A ground-state bootstrap for a spin-½ chain with YXY, XX and Z terms

Each site n ∈ ℤ has a spin ½, with Pauli matrices Xₙ, Yₙ, Zₙ, and

H = Σₙ [−YₙXₙ₊₁Yₙ₊₂ − 0.5 XₙXₙ₊₁ − Zₙ].

Without a trial state, bound ⟨YₙXₙ₊₁Yₙ₊₂⟩ and the energy per site, e, in every translation-invariant ground state.

Bounds are rounded outwards (lower ones down, upper ones up). Widths and percentages come from the printed bounds.

A ground state is stationary and no local operator A can lower its energy, so ⟨[H, A]⟩ = 0 and ⟨A†[H, A]⟩ ≥ 0. Here

[H, Xₙ] = 2i(−Yₙ + Yₙ₋₂Xₙ₋₁Zₙ + ZₙXₙ₊₁Yₙ₊₂),
[H, Yₙ] = 2i(Xₙ − 0.5Xₙ₋₁Zₙ − 0.5ZₙXₙ₊₁ − Yₙ₋₁ZₙYₙ₊₁),
[H, Zₙ] = 2i(0.5Xₙ₋₁Yₙ + 0.5YₙXₙ₊₁ − Yₙ₋₂Xₙ₋₁Xₙ + Yₙ₋₁YₙYₙ₊₁ − XₙXₙ₊₁Yₙ₊₂).

A semidefinite program over locally translation-invariant density matrices on four spins gives only ⟨YₙXₙ₊₁Yₙ₊₂⟩ ≥ −1. Each line adds one equation, or the real part of one inequality, rescaled and with its strings translated to the origin. It was picked for its gain and brevity, from up to 12 violated ones tried at that step. Its value at the previous optimum and the program's new bound follow.
- A = Z₁X₂ + iZ₁Y₂: ⟨2Z₁ + 2X₁X₂ − X₁X₂Z₃ + 5Y₁X₂Y₃ − 2Y₁X₂Y₃Z₄⟩ ≥ 2 (was −5.00), and now ⟨YₙXₙ₊₁Yₙ₊₂⟩ ≥ −0.182.
- A = X₁ + iY₁: ⟨2Z₁ + X₁X₂ + 3Y₁X₂Y₃⟩ ≥ 2 (was 0.65), and now ⟨YₙXₙ₊₁Yₙ₊₂⟩ ≥ −0.043.
- A = Y₁Y₂Y₃: ⟨2Z₁ − 2X₁Y₂Y₃ − 2Y₁X₂Y₃ − 2Y₁Y₂X₃ + 2Y₁Z₂Y₄ + 2Y₁Z₃Y₄ + X₁Z₂Y₃Y₄ + Y₁Y₂Z₃X₄⟩ = 0 (was 1.05), and now ⟨YₙXₙ₊₁Yₙ₊₂⟩ ≥ −0.016.
- A = 2X₁ + 2iY₁ − Z₂: ⟨8Z₁ + 5X₁X₂ + 2X₁Z₂ − 2Y₁Y₂ − X₁Z₂Z₃ + 15Y₁X₂Y₃ − Y₁Y₂X₃ + 4Z₁Y₂Y₃ + 2Y₁X₂X₃Y₄⟩ ≥ 8 (was 7.47), and now ⟨YₙXₙ₊₁Yₙ₊₂⟩ ≥ −0.003.

Starting afresh from ⟨YₙXₙ₊₁Yₙ₊₂⟩ ≤ 1:
- A = Y₁Y₂Y₃: ⟨2Z₁ − 2X₁Y₂Y₃ − 2Y₁X₂Y₃ − 2Y₁Y₂X₃ + 2Y₁Z₂Y₄ + 2Y₁Z₃Y₄ + X₁Z₂Y₃Y₄ + Y₁Y₂Z₃X₄⟩ = 0 (was −2.00), and now ⟨YₙXₙ₊₁Yₙ₊₂⟩ ≤ 0.948.
- A = X₁Y₂: ⟨Z₁ − 2X₁X₂ + 2Y₁Y₂ + X₁Z₂X₃ − 2Y₁X₂Z₃Y₄⟩ = 0 (was 0.16), and now ⟨YₙXₙ₊₁Yₙ₊₂⟩ ≤ 0.947.
- A = Y₁Z₂: ⟨2X₁Z₂ + 2Y₁Y₂ − X₁Z₂Z₃ + Y₁Y₂X₃ − 2Y₁X₂X₃Y₄⟩ = 0 (was −0.27), and now ⟨YₙXₙ₊₁Yₙ₊₂⟩ ≤ 0.944.
- A = Y₁: ⟨2X₁ − X₁Z₂ − Z₁X₂ − 2Y₁Z₂Y₃⟩ = 0 (was 0.16), and now ⟨YₙXₙ₊₁Yₙ₊₂⟩ ≤ 0.942.

Starting afresh from e ≤ 1.343:
- A = Y₁X₂ + iY₁Y₂: ⟨4Z₁ + 2X₁X₂ − 2Z₁Z₂ − X₁X₂Z₃ + 3Y₁X₂Y₃⟩ ≥ 2 (was −6.08), and now e ≤ 0.072.
- A = 2X₁ + 2iY₁ + iY₁Z₂: ⟨5Z₁ + 5X₁X₂ + 4Z₁Z₂ + 2X₁X₂Z₃ − 4X₁Y₂Y₃ + 14Y₁X₂Y₃⟩ ≥ 8 (was −5.77), and now e ≤ −0.422.
- A = X₁ + iY₁: ⟨2Z₁ + X₁X₂ + 3Y₁X₂Y₃⟩ ≥ 2 (was 1.40), and now e ≤ −0.572.

The state may be averaged over complex conjugation and over the Pauli strings that commute with H, which settles many equations. With the remaining ones that fit the window (for single strings A within it), and the inequalities of all A on k adjacent spins, the bounds are as follows. Widths are those of e, relative to the estimate |e| ≈ 1.23942 from the trial state below.

spins | k | equations | ⟨YₙXₙ₊₁Yₙ₊₂⟩ | e | width / |e| | time
3 | 1 | 1 | −0.032 to 1 | −1.467 to −0.613 | 69% | 0.07 s
4 | 2 | 6 | 0.070 to 0.942 | −1.302 to −0.754 | 44% | 0.1 s
5 | 3 | 28 | 0.198 to 0.875 | −1.282 to −0.975 | 25% | 2 s
6 | 3 | 120 | 0.249 to 0.837 | −1.281 to −1.009 | 22% | 33 s

A matrix-product state of bond dimension 32 has ⟨YₙXₙ₊₁Yₙ₊₂⟩ = 0.5223 and proves e ≤ −1.23942. On five spins:

conditions | ⟨YₙXₙ₊₁Yₙ₊₂⟩
equations only | −0.889 to 0.884
equations, k = 1 | 0.050 to 0.884
equations, k = 2 | 0.118 to 0.884
equations, k = 3 | 0.198 to 0.875
e ≤ −1.23942 only | 0.300 to 0.857
equations, k = 3, e ≤ −1.23942 | 0.349 to 0.774

On five spins positivity alone gives e ≥ −1.282, and commutators add nothing to these digits. Without a trial state, the best bounds are 0.249 ≤ ⟨YₙXₙ₊₁Yₙ₊₂⟩ ≤ 0.837 and −1.281 ≤ e ≤ −1.009. They come from the first table's row for six spins. The programs' certificates are not printed.